Temple's bound for H₆⁵⁺ as a piece of the body-centred cubic lattice

Nuclei 1–6, each of charge 1, are fixed at (0,0,1), (0,2,1), (1,1,0), (1,1,2), (2,0,1) and (2,2,1), in units of 2/√3. An electron in ℝ³, at distances r₁, …, r₆ from them, has H = −½Δ − 1/r₁ − … − 1/r₆ in atomic units. We enclose its ground energy E from a trial function's mean ⟨H⟩ and variance σ².

Bounds are rounded outwards (lower ones down, upper ones up), and gaps come from the printed numbers. Each basis's ⟨H⟩ and Eckart's numerator are rounded up, and ρ and Eckart's denominator down.

The point group D₄h makes the sites within {1,2,5,6} and {3,4} equivalent. The distances, which the sums use unrounded, are
site | to 1 | to 2 | to 3 | to 4 | to 5 | to 6 | others' charge/distance, summed | ⟨H⟩ in its 1s orbital
1 | 0 | 2.31 | 2 | 2 | 2.31 | 3.27 | 2.17 | −2.59
3 | 2 | 2 | 0 | 2.31 | 2 | 2 | 2.43 | −2.81

The ground state has no node, so the group leaves it unchanged, and all trial functions below are invariant too. If ρ is at most the next level of that symmetry, then ⟨(H−E)(H−ρ)⟩ ≥ 0, so E ≥ ⟨H⟩ − σ²/(ρ − ⟨H⟩) once ⟨H⟩ < ρ. Birman–Schwinger with N Sturmian shells on each of the 6 sites and a bounded tail certifies these floors under the first three such levels:
N | lowest | second | third | time
2 | −3.84 | −3.47 | −2.69 | 20 ms
4 | −3.33 | −2.12 | −1.73 | 20 ms
6 | −3.31 | −2.00 | −1.70 | 20 ms
8 | −3.30 | −1.98 | −1.70 | 40 ms
12 | −3.30 | −1.97 | −1.69 | 0.2 s
20 | −3.296 | −1.965 | −1.690 | 3.8 s
So take ρ = −1.97.

As a first trial function u, add up
5e^(−0.6rᵢ²) + 3e^(−4rᵢ²) for i = 1,2,5,6;
10e^(−0.6rᵢ²) + 5e^(−4rᵢ²) for i = 3,4.
With T = −½Δ and V = T − H, normalized u has ⟨T⟩ = 0.56, ⟨V⟩ = 3.77, ‖Tu‖² = 1.031, 2⟨Tu,Vu⟩ = 5.739 and ⟨V²⟩ = 15.502. So ⟨H⟩ is in [−3.22, −3.21] and σ² = ‖Hu‖² − ⟨H⟩² ≈ 1.031 − 5.739 + 15.502 − 10.309, from unrounded integrals, is at most 0.485, which gives E ≥ −3.22 − 0.485/1.24 ≥ −3.62.

Now give each site Gaussians with exponents 0.03×2.5ʲ, j = 0–31 for s, 1–10 for p, 1–6 for d and 2–4 for f, and keep their combinations of that symmetry; the interval integrals take 15 s. Temple uses the Ritz vector, and Lehmann's bound is Temple's maximized over the basis, which grows in j or in angular momentum, whichever gives the smaller σ². The split is the percentage of σ² within 0.1 of a site, from 0.1 to 1, and beyond 1 (uncertified).
basis | size | ⟨H⟩ | σ² ≤ | split | Temple | Lehmann | its gap/(−E)
s, j≤3 | 8 | −3.181 | 0.665 | 29/49/22 | −3.74 | −3.66 | 15%
s, j≤6 | 14 | −3.223 | 0.455 | 51/24/25 | −3.59 | −3.51 | 8.7%
s, j≤10 | 22 | −3.225 | 0.245 | 23/30/47 | −3.43 | −3.37 | 4.4%
sp, j≤10 | 42 | −3.2926 | 0.0615 | 77/10/13 | −3.340 | −3.335 | 1.3%
sp, j≤15 | 52 | −3.2926 | 0.0191 | 27/32/41 | −3.308 | −3.304 | 0.35%
spd, j≤15 | 70 | −3.29558 | 0.00519 | 96/2/2 | −3.2995 | −3.2994 | 0.12%
spd, j≤20 | 80 | −3.295584 | 0.000754 | 70/14/16 | −3.29616 | −3.29608 | 0.015%
spd, j≤25 | 90 | −3.295584 | 0.000312 | 27/35/38 | −3.29582 | −3.29575 | 0.0050%
spdf, j≤25 | 99 | −3.2956027 | 6.84×10⁻⁵ | 80/13/7 | −3.295655 | −3.295651 | 0.0015%
spdf, j≤31 | 111 | −3.2956027 | 2.07×10⁻⁵ | 34/44/22 | −3.295619 | −3.295615 | 0.00037%
In the last row Temple's bound is 2.07×10⁻⁵/1.33 ≈ 1.6×10⁻⁵ under ⟨H⟩, and beats the Sturmian floor −3.296.

Raising the top exponent from 27940 to 2.7×10⁶ divides σ² by 6.9 and lifts Temple's bound by 0.0033, while the unrounded ⟨H⟩ moves by 7×10⁻⁹. A missing cusp costs variance in proportion to (charge × ψ)² at the site. The best ψ has |ψ| = 0.22 at {1,2,5,6} and |ψ| = 0.36 at {3,4}, which, counting every site, predicts shares of 43% and 57%; within 0.1 of the sites, the row spd, j≤15 has 44% and 56%. In the row s, j≤10, Lehmann's vector cuts Temple's error, measured from −3.2956027, 1.8-fold although only 87% of it is the wanted state; 9% is the last row's second Ritz state, at −1.96.

Leaving out some of the 111 functions moves the two unrounded bounds as follows:
left out | ⟨H⟩ rises by | Lehmann falls by
j>10 | 6.2×10⁻⁶ | 0.034
exponents up to 0.075 | 8.9×10⁻⁸ | 4.8×10⁻⁷
p | 0.0013 | 0.0070
d | 0.0015 | 0.0029
f | 1.8×10⁻⁵ | 9.5×10⁻⁵
those on {1,2,5,6} | 0.024 | 0.021
those on {3,4} | 0.021 | 0.012

The second level's floor from N = 2, −3.47, is under E itself and can't serve as ρ. With ρ = −2.12 from N = 4, Temple's last gap would be 1.8×10⁻⁵ in place of 1.6×10⁻⁵. Ignoring symmetry, ρ couldn't exceed the first excited level, about −2.543 (uncertified), which would widen the gap at least 1.7-fold. Lehmann's method with two levels under ρ = −1.69 gives E ≥ −3.295613. Its floor for the second level of this symmetry, with the second Ritz value, puts that level in [−1.96400, −1.96371], which is [1.33160, 1.33191] above E. By Eckart's inequality, at most (⟨H⟩ − E)/(ρ − E) ≤ 1.1×10⁻⁵/1.32 ≤ 8.4×10⁻⁶ of the last Ritz vector's squared norm lies outside the true state. Altogether −3.295613 ≤ E ≤ −3.2956027.